One electron on the bare nuclei of C₂H₄OS (SMILES C=C(O)S)

The 8 nuclei of C₂H₄OS are fixed by this idealized Z-matrix, in bohr and degrees:
C1
C2 C1 2.5
O3 C2 2.6 C1 120
S4 C2 3.25 C1 123 O3 180
H5 C1 2.05 C2 120 O3 0
H6 C1 2.05 C2 123 O3 180
H7 O3 1.85 C2 104 C1 180
H8 S4 2.55 C2 99 C1 0
One nonrelativistic electron in ℝ³ has H = −½Δ − Σ Zᵢ/rᵢ in atomic units. We enclose the deepest levels of this ion, C₂H₄OS³⁹⁺.

Bounds are rounded outwards (lower ones down, upper ones up). Percentages come from the printed numbers.

Near a nucleus Z, the other 7 attract by Φ + U₁ + U₂ + …, where the multipole Uₗ has the angular mean square (Mₗrˡ)²/(2l+1), so M₁ is the field. Its 1s level should be near e = −Z²/2 − Φ. Distances are shown rounded, but all sums use them unrounded.
S4: Φ = 6/5.07 + 6/3.25 + 8/4.999 + 1/6.95 + 1/5.48 + 1/4.66 + 1/2.55 ≈ 5.564, so e ≈ −133.564. The fields, 0.57 from C2, 0.32 from O3, 0.23 from C1, 0.15 from H8 and 3 more, combine to M₁ = 1.12; M₂ = 0.245 and M₃ = 0.073.

Cutting space into disjoint balls and their exterior, with Neumann conditions, lowers every level. For a nucleus alone in a ball of radius d, the slopes of hydrogen's regular s and p solutions at Zd give floors, in units of Z²: S (d = 1) has its first two levels above −0.501×256 and −0.126×256; O (d = 0.7) has no level under −0.503×64; C (d = 0.7) has no level under −0.522×36; H (d = 0.5) has no level under −3.056. In O3's ball the others attract by at most Σ Z/(distance − 0.7) ≈ 6/3.72 + 6/1.9 + 16/4.30 + 1/4.15 + 1/5.62 + 1/1.15 + 1/6.13, which rounds up to 10.0. The exterior's potential is harmonic, so it is lowest on some ball's surface. For each ball, here are that attraction, the floors under its first two levels, and the floor under the potential on its surface.
ball | others | first | second | surface
C1 | 11.1 | −29.9 | – | −19.7
C2 | 15.1 | −33.9 | – | −23.7
O3 | 10.0 | −42.2 | – | −21.5
S4 | 7.5 | −135.8 | −39.8 | −23.5
H7 (the worst H) | 13.4 | −16.5 | – | −15.4
So at most one level lies under ρ = −42.2, set by O3's first level, and the ground energy is at least −135.8, against −800 for the united atom. The balls tried give no ρ a full hartree above the 1s levels of C and O, so those aren't enclosed.

With that count, Temple's lower bound lies about σ²/(−42.2 − e) under the energy of a trial function with variance σ². A plain 1s has σ² ≈ M₁²/Z² + 9M₂²/2Z⁴ + 45M₃²/Z⁶. The factor 1 + Σ Uₗ(1/(lZ²) + r/((l+1)Z)), over l ≤ L, cancels those multipoles and gains about 9M₁²/4Z⁴ + 15M₂²/2Z⁶ + 525M₃²/8Z⁸.
S4: σ² ≈ 1.12²/256 + 0.245²/14564 + 0.073²/372827 ≈ 0.0049, and with every remainder bounded it is at most 0.0049, costing 0.0049/91.4 = 5.4×10⁻⁵. Polarizing gains 4.3×10⁻⁵ + 2.7×10⁻⁸ + 8.1×10⁻¹¹, and leaves σ² ≤ 4.5×10⁻⁶, 2.9×10⁻⁸, 1.4×10⁻⁸ for L = 1, 2, 3.

Temple's and Ritz's bounds take 80 ms of interval arithmetic. The table has the level's enclosure without polarization, its widths before rounding as L grows, and the best enclosure.
level | near | L=0 | widths at L=1, 2, 3 | best | width/Φ
1 | S4 | [−133.564130, −133.564075] | 5×10⁻⁸, 3×10⁻¹⁰, 1×10⁻¹⁰ | [−133.564118509, −133.564118508] | 2×10⁻⁸%

To more digits S4's e is in [−133.5640757, −133.5640756], so level 1 lies between 4.28×10⁻⁵ and 4.30×10⁻⁵ below it. The balls' −135.8 was 1.7% too low.